Bounds on the spin states of a dimer of σ-bonded four-orbital ions with 13 electrons

The cluster has eight orbitals and 13 electrons, with model parameters in eV:
- ion A: orbitals σ, a, b and c at ε = 0, with σ raised by 1; U = 3, J = 0.7
- ion B: orbitals σ, a, b and c at ε = −1, with σ raised by 1; U = 3, J = 0.7
Each atom has Σ εᵢnᵢ + U Σ nᵢ↑nᵢ↓, plus Kanamori's (U − 5J/2)nᵢnⱼ − 2J Sᵢ·Sⱼ + J(c†ᵢ↑c†ᵢ↓cⱼ↓cⱼ↑ + h.c.) for each pair of its orbitals. The hopping −t Σσ (c†ᵢσ cⱼσ + h.c.) has t = 1 for A(σ)–B(σ).

E(S) is this finite model's lowest energy with total spin S, measured from 48.4 eV, the rounded minimum without hopping. Which spin is lowest, and how much of the Hilbert space does a proof need?

Bounds are rounded outwards (lower ones down, upper ones up, after a tiny safety margin that can shift even round values). Unless stated otherwise, differences and percentages come from the printed numbers, and those marked ≤ are rounded up.

Write n(s) for an atom with n electrons and spin s. The atomic multiplets used below are
- A: 5(1/2) at 15.676, 17.3 and 19.024; 6(1) at 22.9; 6(0) at 24.3; 7(1/2) at 33.5
- B: 6(0) at 17.612, 19.3 and 21.788; 7(1/2) at 25.5; 8(0) at 36

Sort the states of spin S into classes by the multiplet on each atom. If a state's parts have lengths xₖ, then ⟨H⟩ ≥ Σ fₖxₖ² − 2Σ τₖₗxₖxₗ, where fₖ is class k's atomic energy and τₖₗ, for l < k, is the norm of the hopping between two classes. So this comparison matrix's lowest eigenvalue bounds E(S) from below. H also conserves the parity of the electron count in each of {A(σ), B(σ)}, A(a), A(b), A(c), B(a), B(b) and B(c), so each parity sector can have its own matrix, and E(S) is at least the least of their bounds. Numerically a lowest state lies in (even, odd, even, even, even, even, even) for S = 1/2 and (even, even, even, odd, even, even, even) for S = 3/2. There the matrix has eight classes for S = 1/2 and one class for S = 3/2.

class | A B | f | τ to earlier rows, S = 1/2 | τ to earlier rows, S = 3/2 | x² at the bound, S = 1/2 | true weight
1 | 6(1) 7(1/2) | 0 | – | – | 0.775 | 0.775
2 | 6(0) 7(1/2) | 1.4 | – | no such state | 0.036 | 0.036
3 | 7(1/2) 6(0) | 2.712 | 1.17 to 1, 0.673 to 2 | no such state | 0.106 | 0.106
4 | 5(1/2) 8(0) | 3.276 | 1.16 to 1, 0.672 to 2 | no such state | 0.078 | 0.078
5 | 7(1/2) 6(0) | 4.4 | – | no such state | <10⁻⁵ | <10⁻⁵
6 | 5(1/2) 8(0) | 4.9 | – | no such state | <10⁻⁵ | <10⁻⁵
7 | 5(1/2) 8(0) | 6.624 | 0.381 to 1, 0.220 to 2 | no such state | 0.003 | 0.003
8 | 7(1/2) 6(0) | 6.888 | 0.373 to 1, 0.216 to 2 | no such state | 0.002 | 0.002

With their entries unrounded, the matrices' lowest eigenvalues are at least −0.8430 and −0.0001. Next, keep all states below a cut in f. Alone they give an upper bound. Keeping their coupling to the rest, whose own block is replaced by floors from its comparison matrix, gives a lower bound. For S = 1/2 the cuts keep 4, 67 and 141 of 168 states. The last row is a verified diagonalization, and the others took 0.3 s in all.

method | E(1/2) | E(3/2)
classes by charge alone | ≥ −1.376 | ≥ −0.935
classes by multiplet | ≥ −0.843 | ≥ −0.001
classes by multiplet and parity | ≥ −0.843 | ≥ −0.001
cut at 1 eV | [−0.843, 0.001] | [−0.001, 0.001]
cut at 3 eV | [−0.843, −0.463] | [−0.001, 0.001]
cut at 6 eV | [−0.843, −0.806] | [−0.001, 0.001]
all states | [−0.8430, −0.8429] | [−0.0001, 0.0001]

For S = 1/2 the multiplet bound in the sector shown is tight to 10⁻⁶ eV before rounding. The ground state is a doublet, and the quartet is 842.8 to 843.1 meV higher. Given its upper bound, the rows down to classes by multiplet already exclude the other spin shown.

With every hopping scaled, the bound by multiplet and parity and a numerical eigenvector give these brackets.

factor | E(1/2) | E(3/2) | width/|E(1/2)|
0.25 | [−0.05948, −0.05947] | [−0.00001, 0.00001] | ≤0.02%
0.5 | [−0.23280, −0.23279] | [−0.00001, 0.00001] | ≤0.01%
1.5 | [−1.64905, −1.64904] | [−0.15242, −0.15241] | ≤0.01%
2 | [−2.53988, −2.53987] | [−0.63961, −0.63960] | ≤0.01%